The critical coupling of a finite-range well in three dimensions

(a) A particle in three dimensions has H = p² − λv, with ħ = 1, v = 2 − r² for r < 1 and v = 0 beyond. Enclose the coupling λ₁ above which it has a negative level.
(b) As in (a), with v = 3 − r² in place of 2 − r².

Bounds are rounded outwards (lower ones down, upper ones up), and β is rounded up. Gaps and percentages come from the rounded numbers as printed.

(a) The lowest state f is radial. Here ∇²f = f″ + 2f′/r, with weight r². At zero energy f ∝ 1/r outside, so f′(1) = −f(1). Let G invert f ↦ −∇²f; here Grⁿ = (n + 3 − rⁿ⁺²)/((n + 2)(n + 3)). Then 1/λ₁ is the top eigenvalue of the positive Birman–Schwinger operator K = Gv. The trace of K is (Gv)(0) = 1 − 1/4 = 3/4, so λ₁ ≥ 4/3 > 1.3333.

For f > 0 and g = Kf, −∇²g = vf, so Barta's inequality and the Rayleigh quotient of g give inf f/g ≤ λ₁ ≤ ∫vfg/∫vg². Integrals use ∫rⁿ = 1/(n + 3) with the weight.

With f = 1, vf = 2 − r² and g = (1/60)h, where h = 45 − 20r² + 3r⁴.
  (45 − 20r² + 3r⁴)(f/g − 4/3) = 80r²/3 − 4r⁴ = r²(80/3 − 4r²) ≥ 0
  ∫vfh = 30 − 17 + 26/7 − 1/3 = 344/21
  ∫vh² = 1350 − 1125 + 3140/7 − 910/9 + 138/11 − 9/13 = 5264080/9009
So λ₁ ≥ 4/3 > 1.3333 and λ₁ ≤ 60·(344/21)/(5264080/9009) < 1.6821.

By the trace, K's other eigenvalues are at most 3/4 − 65801/110682 ≤ 0.16 = β. This f has ∫vf² = 2/3 − 1/5 = 7/15, and Temple's inequality for K gives λ₁ ≥ (∫vfg − β∫vf²)/(∫vg² − β∫vfg) = (86/315 − 0.16·(7/15))/(65801/405405 − 0.16·(86/315)) > 1.6720.

So 1.6720 ≤ λ₁ ≤ 1.6821, a gap of 0.60% of λ₁ itself. Numerically (uncertified) λ₁ ≈ 1.67883. On the same scale the lower bounds 1.3333, 1.3333 and 1.6720 miss it by 21%, 21% and 0.41%, and the upper by 0.19%.

(b) The trace of K is (Gv)(0) = 3/2 − 1/4 = 5/4, so λ₁ ≥ 4/5 = 0.8.

With f = 1, vf = 3 − r² and g = (1/20)h, where h = 25 − 10r² + r⁴.
  (5 − r²)²(f/g − 4/5) = 8r² − 4r⁴/5 = r²(8 − 4r²/5) ≥ 0
  ∫vfh = 25 − 11 + 13/7 − 1/9 = 992/63
  ∫vh² = 625 − 425 + 950/7 − 70/3 + 23/11 − 1/13 = 944128/3003
So λ₁ ≥ 4/5 = 0.8 and λ₁ ≤ 20·(992/63)/(944128/3003) = 22165/22128 < 1.0017.

By the trace, K's other eigenvalues are at most 5/4 − 22128/22165 ≤ 0.26 = β. This f has ∫vf² = 1 − 1/5 = 4/5, and Temple's inequality for K gives λ₁ ≥ (∫vfg − β∫vf²)/(∫vg² − β∫vfg) = (248/315 − 0.26·(4/5))/(59008/75075 − 0.26·(248/315)) > 0.9965.

So 0.9965 ≤ λ₁ ≤ 1.0017, a gap of 0.52% of λ₁ itself. Numerically (uncertified) λ₁ ≈ 1.00000. On the same scale the lower bounds 0.8000, 0.8000 and 0.9965 miss it by 20%, 20% and 0.35%, and the upper by 0.17%.